Weighted Anderson clusters for a spin-(2, ½, ½, ½, ½) Heisenberg strip with five sites, one square and two hexagons per cell

Each cell n ∈ ℤ has spins aₙ, bₙ, cₙ, dₙ and fₙ of lengths 2, ½, ½, ½ and ½ (ħ = 1), and

H = Σₙ [2 (aₙ·bₙ + bₙ·fₙ + cₙ·dₙ + fₙ·cₙ₊₁) + aₙ·cₙ + bₙ·dₙ + cₙ·aₙ₊₁].

Bound the ground-state energy per cell, e, by sharing each coupling among its copies in a finite cluster, equally and then optimally.

Gaps and percentage ranges come from the printed, rounded bounds, and the ranges are rounded outwards (lower ends down, upper ends up).

If the translates of K add up to H, then e is at least K's lowest level. All bounds are verified and rounded outwards. On the consecutive sites f₁, a₂, b₂, c₂, d₂, f₂, a₃ (written f₁…a₃), equal shares give

K = 2 (a₂·b₂ + b₂·f₂ + c₂·d₂ + f₁·c₂) + a₂·c₂ + b₂·d₂ + c₂·a₃.

The lowest sectors of K begin at −6.024 for total spin 3/2 (30 multiplets), −6.452 for 5/2 (31), −6.901 for 7/2 (26) and −7.3463 for 9/2 (16). So e ≥ −7.347.

On f₁…b₃, equal shares give

K = a₂·b₂ + a₃·b₃ + a₂·c₂ + b₂·d₂ + 2 (b₂·f₂ + c₂·d₂ + f₁·c₂) + c₂·a₃.

The lowest sectors of K begin at −6.012 for total spin 1 (50 multiplets), −6.490 for 2 (61), −6.994 for 3 (57) and −7.5051 for 4 (42). So e ≥ −7.506.

The lowest multiplet has ⟨a₂·b₂⟩ = −1.16 and ⟨a₃·b₃⟩ = −1.49. To first order, moving part of a positive coupling to a copy with a higher mean raises the level. Optimizing and rounding gives

K = 1.9 a₂·b₂ + 0.1 a₃·b₃ + a₂·c₂ + b₂·d₂ + 2 b₂·f₂ + 2 c₂·d₂ + c₂·a₃ + 2 f₁·c₂.

The lowest sectors of K begin at −6.403 for total spin 2, −6.874 for 3, −7.3395 for 4 and −7.111 for 5. So e ≥ −7.340.

Matrix-product states of bond dimension χ give e ≤ −6.860 (χ = 2), −7.242 (χ = 4), −7.248 (χ = 8) and −7.249 (χ = 16 to 48). For 9 of the 19 clusters tried, picked by their results, the table has the lower bound with equal shares, that level's total spin, and the bound with optimized shares. A gap is the distance to −7.249 as a fraction of |e| ≈ 7.249.

cluster | spins | states | equal shares | total spin | gap | optimized | gap | time
f₁…a₃ | 7 | 800 | −7.347 | 9/2 | 1.4% | −7.347 | 1.4% | 0.02 s
b₁…d₂ | 8 | 640 | −8.338 | 3/2 | 15% | −8.337 | 15% | 0.04 s
c₁…f₂ | 8 | 640 | −7.770 | 5/2 | 7.2% | −7.763 | 7.1% | 0.04 s
a₁…c₂ | 8 | 1600 | −7.845 | 3 | 8.2% | −7.755 | 7.0% | 0.08 s
d₁…a₃ | 8 | 1600 | −7.347 | degenerate | 1.4% | −7.347 | 1.4% | 0.02 s
f₁…b₃ | 8 | 1600 | −7.506 | 4 | 3.5% | −7.340 | 1.3% | 0.07 s
f₁…c₃ | 9 | 3200 | −7.611 | 7/2 | 5.0% | −7.335 | 1.2% | 0.1 s
f₁…d₃ | 10 | 6400 | −7.542 | 4 | 4.0% | −7.330 | 1.1% | 0.2 s
c₁…c₃ | 11 | 12800 | −7.732 | 7/2 | 6.7% | −7.335 | 1.2% | 0.5 s

So −7.330 ≤ e ≤ −7.249. The lower bound comes from the row f₁…d₃, whose shares are listed below. The cluster b₁…d₂, which cuts a₁·b₁, a₁·c₁, f₀·c₁ on the left and b₂·f₂, c₂·a₃ on the right, leaves an optimized gap of 1.088, which is 12 times the 0.091 of f₁…b₃, which cuts b₁·f₁, c₁·a₂ on the left and a₃·c₃, b₃·d₃, b₃·f₃, f₂·c₃ on the right. On f₁…c₃ optimizing gains 0.276. With the rest kept equal, reweighting aₙ·bₙ and fₙ·cₙ₊₁ alone recovers 51% of the unrounded gain; aₙ·cₙ alone, 17% (separate gains need not add up).

On f₁…d₃, the rounded shares below, listed from left to right, prove e ≥ −7.330. At the optimum, some state of the lowest level gives all copies of a term one mean. The means are uncertified.

term | copies' means at equal shares | new shares | common mean at the optimum | trial state
aₙ·bₙ | −1.22, −1.46 | 1.88, 0.12 | −1.367 | −1.383
aₙ·cₙ | −1.00, −1.12 | 0.95, 0.05 | −1.081 | −1.080
bₙ·dₙ | −0.23, −0.26 | 0.97, 0.03 | −0.250 | −0.256
bₙ·fₙ | −0.46 | 2 | −0.353 | −0.323
cₙ·dₙ | −0.32, −0.45 | 1.92, 0.08 | −0.368 | −0.376
cₙ·aₙ₊₁ | −1.25 | 1 | −1.107 | −1.060
fₙ·cₙ₊₁ | −0.32, −0.31 | 1.77, 0.23 | −0.357 | −0.344

The classical energy is −5.75, so fluctuations deepen it by 26.0 to 27.5%. Linear spin-wave theory gives −7.1936, above [−7.330, −7.249].

With coupling J on aₙ·bₙ, bₙ·fₙ, cₙ·dₙ and fₙ·cₙ₊₁, the cluster f₁…b₃ has these rounded best shares. The upper bounds use χ ≤ 16.

J | equal-share bound | shares of aₙ·bₙ | e ≥ | e ≤
0.5 | −3.983 | 0.5, 0 | −3.902 | −3.856
1 | −5.062 | 1, 0 | −4.970 | −4.906
3 | −10.109 | 3, 0 | −9.865 | −9.725
4 | −12.793 | 4, 0 | −12.458 | −12.271